The transverse-field Ising model on an 11-site fragment of the body-centred cubic lattice, at Γ = 3

With Pauli matrices on 11 sites, H = C − Γ Σ Xᵢ and C = Σ J ZᵢZⱼ over 14 bonds:
J = −1 on 1–3, 1–5, 2–4, 2–6, 3–7, 3–8, 4–9, 4–10, 5–7, 5–8, 6–9, 6–10, 8–11, 9–11
Bound the lowest energy E₀.

Bounds are rounded outwards (lower ones down, upper ones up), and the values g(b) are rounded down before they are summed. Errors come from the printed bounds.

C is least, −14, in 2 configurations, such as all up. So −14 − 11×3 = −47 ≤ E₀ ≤ −33, the energy with every X = 1. Give each site half of its bonds' energy, of size at most ½Σ|J|. Xᵢ anticommutes with that, so E₀ ≥ −5×√(3² + 1²) − 6×√(3² + 1.5²) ≥ −35.937.

No off-diagonal element is positive, so E₀ ≥ min Hψ/ψ over configurations, for any ψ > 0 (Barta). Take ψ = r^(C/2) with r = 0.851. If flipping site i raises C by 2bᵢ, then Hψ/ψ = Σ g(bᵢ) with g(b) = −b/2 − 3×0.851ᵇ, which is at least −3.349 at b = 3, −3.173 at 2, −3.053 at 1, −3 at 0, −3.026 at −1, −3.143 at −2, −3.368 at −3. The worst configuration at each value of C:
C | configurations | down spins of the worst | Hψ/ψ
−14 | 2 | {} | 6g(3) + 5g(2) ≥ −35.959
−12 | 4 | {1,3,5,7,8} | 5g(3) + 4g(2) + g(1) + g(0) ≥ −35.49
−10 | 14 | {1} | 4g(3) + 4g(2) + 2g(1) + g(−2) ≥ −35.337
−8 | 56 | {3} | 4g(3) + 3g(2) + g(1) + 2g(0) + g(−3) ≥ −35.336
−6 | 106 | {1,7} | 4g(3) + 3g(2) + 2g(−1) + 2g(−2) ≥ −35.253
−4 | 188 | {1,8} | 3g(3) + 3g(2) + g(0) + 2g(−1) + g(−2) + g(−3) ≥ −35.129
−2 | 390 | {3,5} | 3g(3) + 3g(2) + g(−1) + 2g(−2) + 2g(−3) ≥ −35.614
0 | 528 | {1,7,8} | 3g(3) + 2g(2) + g(0) + 2g(−2) + 3g(−3) ≥ −35.783
2 | 390 | {1,2,3,5,7,8,9,10} | 2g(3) + 2g(2) + g(1) + 3g(−2) + 3g(−3) ≥ −35.63
4 | 188 | {1,2,7,8} | g(3) + g(2) + 2g(1) + g(0) + 3g(−2) + 3g(−3) ≥ −35.161
6 | 106 | {1,7,8,9} | 2g(2) + 2g(1) + 3g(−2) + 4g(−3) ≥ −35.353
8 | 56 | {1,2,3,7,8,9,10} | g(3) + 2g(0) + g(−1) + 3g(−2) + 4g(−3) ≥ −35.276
10 | 14 | {3,4,5,6} | g(2) + 2g(−1) + 4g(−2) + 4g(−3) ≥ −35.269
12 | 4 | {1,4,6,7,8} | g(0) + g(−1) + 4g(−2) + 5g(−3) ≥ −35.438
14 | 2 | {1,2,7,8,9,10} | 5g(−2) + 6g(−3) ≥ −35.923
So Barta's bound is E₀ ≥ −35.959.

The eigenvector certifies −34.25709 ≤ E₀ ≤ −34.25708. It has mean X ≈ 0.96, and weight ≈ 0.012 on the 2 minima of C. Optimized Barta and Rayleigh bounds, with sizes counted after symmetry, and errors from that upper end relative to the 1.25708 that it gains below −33:
  log ψ ∝ C (1 parameter): −35.946 (134%) and −34.229 (2.2%)
  a weight per bond (3 parameters): −35.896 (130%) and −34.230 (2.2%)
  + ZᵢZⱼ at distance 2 (8 parameters): −34.449 (15%) and −34.25655 (0.042%)
  + all ZᵢZⱼ (14 parameters): −34.348 (7.2%) and −34.25694 (0.011%)
  + any function of each bᵢ (16 parameters): −34.287 (2.4%) and −34.25703 (<0.01%)
Minimizing ⟨H⟩ subject only to ⟨O†O⟩ ≥ 0 needs no enumeration. It gives −34.296 (3.1%; 46 moments) with O spanned by 1 and single Paulis, −34.296 (3.1%; 72 moments) with bond ZZ too and −34.25741 (0.026%; 291 moments, 0.2 s) with all bond strings.

The two simple lower bounds at other fields, each retuned:
Γ | anticommutation ≥ | r | Barta ≥ | E₀ ≤
0.25 | −14.28 | 0.42 | −14.34 | −14.14
1 | −17.89 | 0.6632 | −17.95 | −16.29
10 | −110.93 | 0.9514 | −110.93 | −110.35